Delsarte–Yudin and Cohn–Woo three-point bounds for 23 particles on the sphere S⁷ with the inverse-cube repulsion 1/r³

N = 23 classical particles lie on the unit sphere in ℝ⁸, and r is the chord between two. The energy E sums 1/r³ over all 253 pairs, and E₀ is its minimum.

Bounds are rounded outwards (lower ones down, upper ones up). The percentages that pairs and triples leave or close come from the printed bounds, and shares of the slack are rounded so that they add up.

With t = x·y = 1 − r²/2, a pair has f(t) = 1/(2 − 2t)^(3/2). The zonal polynomials of S⁷ are P₁ = t, P₂ = (8t² − 1)/7, P₃ = (10t³ − 3t)/7, P₄ = (40t⁴ − 20t² + 1)/21, … By the addition theorem, each structure factor S_k = 1 + (2/23) Σ_pairs P_k(t) is a sum of squares. For h = Σ c_k P_k,
E = 264.5 c₀ − 11.5 h(1) + Σ_pairs (f − h) + 11.5 Σ_(k≥1) c_k S_k,
so E₀ ≥ 264.5 c₀ − 11.5 h(1) if h ≤ f and c₁, c₂, … ≥ 0.

Where should h touch f? The uniform moments are ⟨t^j⟩ = 0, 1/8, 0, 3/80, … If S₁ to S_m vanished, a particle's 22 partners would have Σ t^j = 23⟨t^j⟩ − 1 = −1, 15/8, −1, −11/80, … up to j = m. Rule m, the Gauss or Radau quadrature for these sums, puts w partners at each root t of a polynomial. As f's derivatives are nonnegative, its Hermite interpolant there is an h ≤ f. Each has c_k ≥ 0, and proves E₀ ≥ 11.5 Σ w f. The last column is the rule's own 1 + Σ w P_(m+1)(t), which no real configuration can make negative. All entries are calculated from the unrounded t and w.
m | polynomial | t (w) | f(t) | lower bound | S_(m+1)
1 | 22t + 1 | −1/22 (22) | 0.3307 | 83.67 | −2.1
2 | (t + 1)(24t − 1) | −1 (1.84), 1/24 (20.16) | 0.1250, 0.3769 | 90.01 | −1.2
3 | 16t² + 8t − 1 | −0.604 (4.64), 0.104 (17.36) | 0.1741, 0.4166 | 92.461 | 1.4
At m = 4, the rule has a root outside (−1, 1). Rule 3 has S₅ = 1.7, S₆ = 0.61, S₇ = 0.76, S₈ = 1.2, S₉ = 1.1, and nothing negative up to k = 16, so by duality those degrees add nothing.

For an explicit h of degree 3, round the nodes to −0.6, −0.6, 0.1, 0.1 (doubled where h is tangent). Calculated unrounded and shown to 6 decimals, f's divided differences are
order 0: 0.174693, 0.174693, 0.414087, 0.414087
order 1: 0.163775, 0.341991, 0.690144
order 2: 0.254595, 0.497362
order 3: 0.346809
h = 0.174693 + 0.163775(t + 0.6) + 0.254595(t + 0.6)² + 0.346809(t + 0.6)²(t − 0.1)
= 0.352127 + 0.552523t + 0.636085t² + 0.346809t³
= 0.431637 + 0.656566 P₁ + 0.556575 P₂ + 0.242766 P₃.
Here f − h = (t + 0.6)²(t − 0.1)² f⁽⁴⁾(ξ)/24 ≥ 0, h(1) = 1.887544 and E₀ ≥ 92.46.

Could real particles follow rule 3? Call its shells A, B. The polynomials ℓ_a = Σ ℓ_ak P_k that are 1 on shell a and 0 on the others are 0.1464 − 1.4142 P₁, 0.8536 + 1.4142 P₁. Sums of their products would be uniform averages, so a pair in shell c, at t, would carry 23 Σ ℓ_ak ℓ_bk P_k(t)/n_k − ℓ_a(1)δ_bc − ℓ_b(1)δ_ac triangles with the other sides a and b, where n_k = 1, 8 counts harmonics. The table uses the unrounded t and ℓ.
ab on c | Gram determinant | count
AA on A | −0.533 | −0.442
AB on A | 0.336 | 4.078
BB on A | 0.601 | 13.286
AA on B | 0.336 | 1.089
AB on B | 0.601 | 3.547
BB on B | 0.97 | 12.817
The count is negative for AA on A. About one particle, each of its B partners would see others at azimuthal cosines −0.621 (×3.547), 0.094 (×12.817), so (from the unrounded values) their structure factors on S⁶ would start 0, 0, 0.24, 1.45, 1.63, 0.56.

For three distinct particles x, y, z let u = x·y, v = x·z, p = y·z − uv and q = (1 − u²)(1 − v²). The zonal polynomials of the azimuths about x become Q₀ = 1, Q₁ = p, Q₂ = (7p² − q)/6, Q₃ = (3p³ − pq)/2, Q₄ = (33p⁴ − 18p²q + q²)/16, Q₅ = (143p⁵ − 110p³q + 15pq²)/48, … Averaged over triples, M_k[i, j] = 21⟨u^i v^j Q_k⟩ + ⟨u^(i+j) (1 − u²)^k⟩ is positive semidefinite, by the same addition theorem, and the Gram determinant requires q ≥ p². A semidefinite program adds this up to total degree D, and interval arithmetic verifies its bound.
D | moments | nearest shells t (w) with w > 0.06, uncertified | lower bound | seconds
6 | 22 | −1 (0.2), −0.58 (4.4), −0.01 (3.4), 0.13 (14) | 92.624 | 0.1
8 | 40 | −0.67 (3.2), −0.25 (3), 0.11 (15.3), 0.36 (0.5) | 93.086 | 0.3
10 | 66 | −0.76 (0.5), −0.61 (3.3), −0.03 (8), 0.16 (9.5), 0.3 (0.5) | 93.135 | 0.3
12 | 101 | −0.64 (3.8), 0 (11.1), 0.2 (7.1) | 93.139 | 3.6
14 | 146 | −0.64 (3.8), 0 (11.1), 0.2 (7.1) | no gain | 2.5
16 | 203 | −0.64 (3.8), 0 (11.1), 0.2 (7.1) | no gain | 7.9

The best of 1000 numerical descents has, numerically, 4 kinds of site (12 + 6 + 4 + 1), with t from −0.789 to 0.271. Its verified energy gives 93.139 ≤ E₀ ≤ 93.368. Random positions average 130.90, so the correlation energy (the amount that the upper bound saves) is 37.53. Pairs alone leave 2.4% of the correlation energy. Triples close 18.0% of that at D = 6, 68.9% at D = 8, 74.3% at D = 10, 74.8% at D = 12, 74.8% at D = 14 and 74.8% at D = 16, leaving 0.61%.

At D = 8 the gain over pairs (uncertified) falls to 50% without M₀, 27% without M₁ and 63% without M₂. It stays above 95% without any one of q ≥ p², M₃ and M₄. At D = 12, S₁ to S₅ are 0, 0.0028, 0.055, 1.6, 1.4 in the relaxed optimum (where 0 means under 10⁻⁴) and 2.7×10⁻⁶, 0.0030, 0.091, 1.6, 1.3 in the trial. On the trial, the certificate's slack comes from penalized triangles (72%), M₁ (12%), M₂ (10%) and smaller terms (6%). No pair's slack can exceed the gap, so interval bounds on it show that a ground state has every r ≥ 0.52.